A sum of squares for two coupled anharmonic coordinates

(a) A particle in two dimensions has H = −∇² + V with V = 9x⁴ + y⁴ − 2x² + xy (ħ²/2m = 1). E₀ is its lowest energy. Enclose E₀ between a sum of squares and a Gaussian.
(b) As in (a), with V = 9x⁴ + y⁴ − 2x² + 2xy.
(c) As in (a), with V = 9x⁴ + y⁴ − 2x² + 4xy.

Bounds are rounded outwards (lower ones down, upper ones up). Gaps and percentages come from the rounded numbers as printed.

(a) For any real vector field W, H = ΣAᵢ†Aᵢ + U with Aᵢ = ∂ᵢ + Wᵢ and U = V + div W − |W|². So E₀ ≥ min U.

W = (x, y) has div W = 2 and |W|² = x² + y², so
  U = 9x⁴ + y⁴ − 3x² + xy − y² + 2
    = 9(x² − y²/18 − 1/6)² + (35/36)(y² − 3/5)² + (xy + 1/2)² + 23/20
and E₀ ≥ 23/20 = 1.15.

W = (2x, y) has div W = 3 and |W|² = 4x² + y², so
  U = 9x⁴ + y⁴ − 6x² + xy − y² + 3
    = 9(x² − y²/18 − 1/3)² + (35/36)(y² − 24/35)² + (xy + 1/2)² + 181/140
and E₀ ≥ 181/140 > 1.29.

W = (5x/3 + y/6, x/6 + y) has div W = 8/3 and |W|² = 101x²/36 + 8xy/9 + 37y²/36, so
  U = 9x⁴ + y⁴ − 173x²/36 + xy/9 − 37y²/36 + 8/3
    = 9(x² − y²/90 − 173/648)² + (899/900)(y² − 565/1044)² + (1/5)(xy + 5/18)² + 7171/4176
and E₀ ≥ 7171/4176 > 1.71.

Upper bound. Let ψ² be Gaussian with covariance C = [[α, κ], [κ, β]] and mean 0, so that its kinetic energy is tr C⁻¹/4. Here ⟨V⟩ = 27α² + 3β² − 2α + κ. With α = 1/5, β = 2/5 and κ = 0, E₀ ≤ (5/4 + 5/8) + (27/25 + 12/25 − 2/5) = 607/200 < 3.04.

So 1.71 ≤ E₀ ≤ 3.04, a gap of 43% of the zero-point energy (3.12). Numerically (uncertified) E₀ ≈ 2.893. On the same scale the lower bounds 1.15, 1.29 and 1.71 miss it by 56%, 51% and 38%, and the upper by 4.7%.

(b) W = (x, y) has div W = 2 and |W|² = x² + y², so
  U = 9x⁴ + y⁴ − 3x² + 2xy − y² + 2
    = 9(x² − y²/9 − 1/6)² + (8/9)(y² − 3/4)² + 2(xy + 1/2)² + 3/4
and E₀ ≥ 3/4 = 0.75.

W = (2x + y/3, x/3 + y) has div W = 3 and |W|² = 37x²/9 + 2xy + 10y²/9, so
  U = 9x⁴ + y⁴ − 55x²/9 − 10y²/9 + 3
    = 9(x² − 55/162)² + (y² − 5/9)² + 4823/2916
and E₀ ≥ 4823/2916 > 1.65.

Upper bound. Here ⟨V⟩ = 27α² + 3β² − 2α + 2κ. With α = 1/6, β = 1/3 and κ = 0, E₀ ≤ (3/2 + 3/4) + (3/4 + 1/3 − 1/3) = 3.

So 1.65 ≤ E₀ ≤ 3.00, a gap of 41% of the zero-point energy (3.31). Numerically (uncertified) E₀ ≈ 2.866. On the same scale the lower bounds 0.75 and 1.65 miss it by 64% and 37%, and the upper by 4.0%.

(c) W = (x, y) has div W = 2 and |W|² = x² + y², so
  U = 9x⁴ + y⁴ − 3x² + 4xy − y² + 2
    = 9(x² − y²/9 − 1/4)² + (8/9)(y² − 9/8)² + 2(xy + 5/8)² + (3/2)(x + y/2)² + y²/8 − 15/32
and E₀ ≥ −15/32 > −0.47.

W = (2x + 2y/3, 2x/3 + y) has div W = 3 and |W|² = 40x²/9 + 4xy + 13y²/9, so
  U = 9x⁴ + y⁴ − 58x²/9 − 13y²/9 + 3
    = 9(x² − 29/81)² + (y² − 13/18)² + 3863/2916
and E₀ ≥ 3863/2916 > 1.32.

Upper bound. Here ⟨V⟩ = 27α² + 3β² − 2α + 4κ. With α = 1/6, β = 1/3 and κ = −1/30, E₀ ≤ (75/49 + 75/98) + (3/4 + 1/3 − 1/3 − 2/15) = 8563/2940 < 2.92.

So 1.32 ≤ E₀ ≤ 2.92, a gap of 41% of the zero-point energy (3.89). Numerically (uncertified) E₀ ≈ 2.754. On the same scale the lower bounds −0.47 and 1.32 miss it by 83% and 37%, and the upper by 4.3%.